9 repelling beads joined by 10 springs

Classical beads a to i move in three dimensions. Each of the springs ab, ag, bc, cd, ce, ci, ef, eh, ei, fg has the energy r²/2, and each of the 36 pairs of beads adds 1/r, r being their distance. Springs can cross. Enclose the lowest energy E₀.

Bounds are rounded outwards (lower ones down, upper ones up), the best c down, and energies in other dimensions up. Gaps come from the printed bounds.

For any w > 0, 1/r ≥ m(w) − wr²/2 with m = (3/2)w^(1/3), and equality at w = 1/r³. Giving each pair a weight w leaves Σ m(w) plus a quadratic form in the positions, with the matrix Ω = L − L(w), where L is the springs' graph Laplacian and L(w) that of the weights. So Ω ⪰ 0 proves E₀ ≥ Σ m(w).

Equal weights. The degrees are 2, 2, 4, 1, 4, 2, 2, 1, 2, and det(λ − L) = λ(λ⁴ − 9λ³ + 26λ² − 28λ + 9)(λ⁴ − 11λ³ + 38λ² − 46λ + 17). Its lowest nonzero root, 0.5587, must cover the eigenvalue 9w of L(w), so w = 0.06207 (rounded down) and E₀ ≥ 21.38.

Paths. There are 10, 14, 10, 2 pairs at graph distances D = 1, 2, 3, 4. Try w = c/D³. By Cauchy–Schwarz a pair's r² is at most D times the sum of r² along a shortest path, so it loads each spring there by c/D², shared equally among such paths. The loads, divided by c, are
bc ce ef: 1 + 4/4 + (9/2)/9 + 1/16 = 2.5625
cd eh: 1 + 3/4 + 3/9 + 1/16 = 2.1458
ab fg: 1 + 2/4 + (7/2)/9 + 1/16 = 1.9514
ag: 1 + 2/4 + (3/2)/9 + 1/16 = 1.7292
ci ei: 1 + 2/4 + 1/9 = 1.6111
Loads up to 1 keep Ω ⪰ 0, so c ≈ 0.3902. The unrounded c gives m ≈ 1.0961, 0.5481, 0.3654, 0.2740 and E₀ ≥ 22.83. Testing Ω directly allows c = 0.5191, for 25.11.

Free weights. E is convex in the Gram matrix of the beads, so its minimum in 8 dimensions is easy to find, and its unrounded distances give the best w, here rounded down.
pairs | D | r | w | m
ab fg | 1 | 1.274 | 0.483 | 1.17690
ag | 1 | 1.220 | 0.55 | 1.22898
bc ef | 1 | 1.462 | 0.319 | 1.02492
cd eh | 1 | 1.328 | 0.426 | 1.12865
ce | 1 | 1.499 | 0.296 | 0.99967
ci ei | 1 | 1.128 | 0.695 | 1.32868
ac eg | 2 | 2.546 | 0.0605 | 0.58886
af bg | 2 | 2.118 | 0.105 | 0.70765
bd fh | 2 | 2.184 | 0.0959 | 0.68659
be cf | 2 | 2.378 | 0.0743 | 0.63060
bi fi | 2 | 2.508 | 0.0634 | 0.59812
ch de | 2 | 2.728 | 0.0492 | 0.54964
di hi | 2 | 1.945 | 0.135 | 0.76949
ad gh | 3 | 3.450 | 0.0243 | 0.43447
ae cg | 3 | 2.883 | 0.0417 | 0.52016
ai gi | 3 | 3.410 | 0.0252 | 0.43977
bf | 3 | 2.345 | 0.0775 | 0.63953
bh df | 3 | 3.695 | 0.0198 | 0.40580
dh | 3 | 3.788 | 0.0183 | 0.39528
ah dg | 4 | 4.065 | 0.0148 | 0.36828
Ω has the diagonal 0.696, 0.762, 2.038, 0.217, 2.038, 0.762, 0.696, 0.217, 0.163, and exact elimination finds only the positive pivots 0.696, 0.378, 0.962, 0.03, 0.346, 0.154, 0.001, 0.002. So E₀ ≥ 25.980. Weights of 14 digits (<0.01 s) give 25.998089, and with the best of 150 descents in 3D,
25.998089 ≤ E₀ ≤ 25.998090.

Relative to the upper bound, the gap is 18% with equal weights, 12% with paths, 3.4% with the best c and under 0.0001% with free weights. The relaxed optimum spans 3 dimensions (numerically), with Σx² = 14.7, 11.8, 0.116 along its principal axes. The best energies found in 1D (32.3929) and in 2D (25.9986) obey the same bound.